A spin glass with local fields on the square-kagome lattice, repeating every 24 sites

The infinite square-kagome lattice has sites (−1,−1), (1,−1), (−1,1), (1,1) of type A and (3,0), (0,3) of type B, repeated with periods (6,0) and (0,6), with metric R² = x² + y². Spins σ = ±1 have H = −Σ J σσ′ − Σ η σ, with bonds on the pairs at R² = 4 and those at 5. The couplings have periods (12,0) and (0,12). A cell's sites are a (−1,−1), b (1,−1), c (5,−1), d (7,−1), e (3,0), f (9,0), g (−1,1), h (1,1), i (5,1), j (7,1), k (0,3), l (6,3), m (−1,5), n (1,5), o (5,5), p (7,5), q (3,6), r (9,6), s (−1,7), t (1,7), u (5,7), v (7,7), w (0,9), x (6,9). Two letters name a bond, which may cross into the next cell. Unless listed, J = 1 and η = 0.

Sample 1: J = −1 on ag, ce, gk, kn, ou, qu, rs, uv; η = −1 on c, m, t; η = 1 on a, f, p, u; η = −2 on e, q, w, x; η = 2 on b, l, r.
Sample 2: J = −1 on cx, dx, hk, ij, pr, uv; η = −1 on k; η = 1 on h, i; η = −2 on d, e, l; η = 2 on m, p.
Sample 3: J = −1 on ab, bh, kn, mn, op, pv, st, sw; η = −1 on v, x; η = 1 on b; η = −2 on k, p, w; η = 2 on d, e, g, i, s.
Sample 4: J = −1 on be, lo, oq; η = −1 on g, w; η = 1 on f, i, x; η = −2 on p; η = 2 on c, e, o.

Bound each sample's ground-state energy per cell, E₀, over all configurations of the infinite lattice.

Per cell, E = −S + 2W, where S is the sum of the strengths |J| and |η|, and W is that sum over the broken (positive) terms. A loop with a negative product of J, or a path [a…b] with a negative product of J and its two end fields, must break one of these terms. If such loops and paths are weighted so that those through each term add to at most its strength, their total weight is at most W. Those tried here repeat no letter, paths have at most 6 terms, and loops must close in the infinite lattice.

Sample 1 has S = 69. Its shortest candidates have 3 terms ([aw], [be], [bw], [ce], [mr], [ux], afg, cei, ghk, kmn, mrs, uvx), and the best weights give W ≥ 9. Breaking af, aw, be, bw, ce, gh, km, mr, ux in every cell would pay for these, but gives [agf] no break. Allowing up to 4, 5 terms (37, 117 candidates) gives 27/2, 14.
The certificate puts weight 1 on afg, cei, ghk, kmn, mrs, [aw], [bw], [be], [cdf], [loq], [rvx], [ljdx], [pvuq], [rpou]. So E₀ ≥ −69 + 2·14 = −41.
Setting σ = −1 only on a, b, e, h, k, m, n, q, s, t, w breaks af, ei, gh, kn, mr, oq, ou, uv, a, b, c, x (a single letter is a field), so W = 14 and E₀ = −41. The shortest loops and paths proved 64% of W. A ground state can break terms with spare strength only at zero density, and here these are ab, bh, cx, eh, fj, ij, il, lp, nq, nt, qt, st, sw, tw, ux, e, m, t.

Sample 2 has S = 61. Its shortest candidates have 3 terms ([eh], [ei], [il], [km], [lp], ghk, ijl, prv, uvx), and the best weights give W ≥ 8. Breaking eh, gh, ij, km, lp, pr, uv, i in every cell would pay for these, but gives [ebh] no break. Allowing up to 4, 5, 6 terms (20, 41, 95 candidates) gives 9, 9, 10.
The certificate puts weight 1 on ghk, ijl, prv, uvx, [eh], [km], [lp], [dci], [lop], [ebwsm]. So E₀ ≥ −61 + 2·10 = −41.
Setting σ = +1 only on p, v, x breaks hk, ij, lp, op, rv, ux, h, i, m, so W = 10 and E₀ = −41. The shortest loops and paths proved 80% of W.

Sample 3 has S = 67. Its shortest candidates have 3 terms ([bw], [dx], [gk], [pv], abw, beh, lop, prv), and the best weights give W ≥ 6. Breaking be, bw, dx, gk, lo, pv in every cell would pay for these, but gives [bhg] no break. Allowing up to 4, 5, 6, 7, 8, 9 terms (25, 73, 185, 189, 191, 207 candidates) gives 9, 9, 10, 10, 10, 11.
The certificate puts weight 1 on prv, [dx], [gk], [ebw], [gaw], [kms], [bafd], [ijlp], [icxv], [poqts], ehknquoli. So E₀ ≥ −67 + 2·11 = −45.
Setting σ = −1 only on b, n, o, q, t, u, v, w, x breaks aw, be, cx, dx, lo, rv, b, k, p, so W = 11 and E₀ = −45. The shortest loops and paths proved 55% of W. Strength is spare on bh, cd, ce, dj, fg, fj, gh, mn, mr, nt, rs, sw, tw, uv, ux, e.

Sample 4 has S = 61. Its shortest candidates have 3 terms ([fg], [op], beh, lop, oqu), and the best weights give W ≥ 4. Breaking be, fg, op, oq in every cell would pay for these, but gives [ehg] no break. Allowing up to 4, 5 terms (11, 38 candidates) gives 6, 7.
The certificate puts weight 1 on beh, oqu, [op], [faw], [ilo], [pvx], [cdfg]. So E₀ ≥ −61 + 2·7 = −47.
Setting σ = +1 on the whole cell breaks be, lo, oq, g, p, w, so W = 7 and E₀ = −47. The shortest loops and paths proved 57% of W.

All this took 0.3 s, with the cell's loops and paths already listed.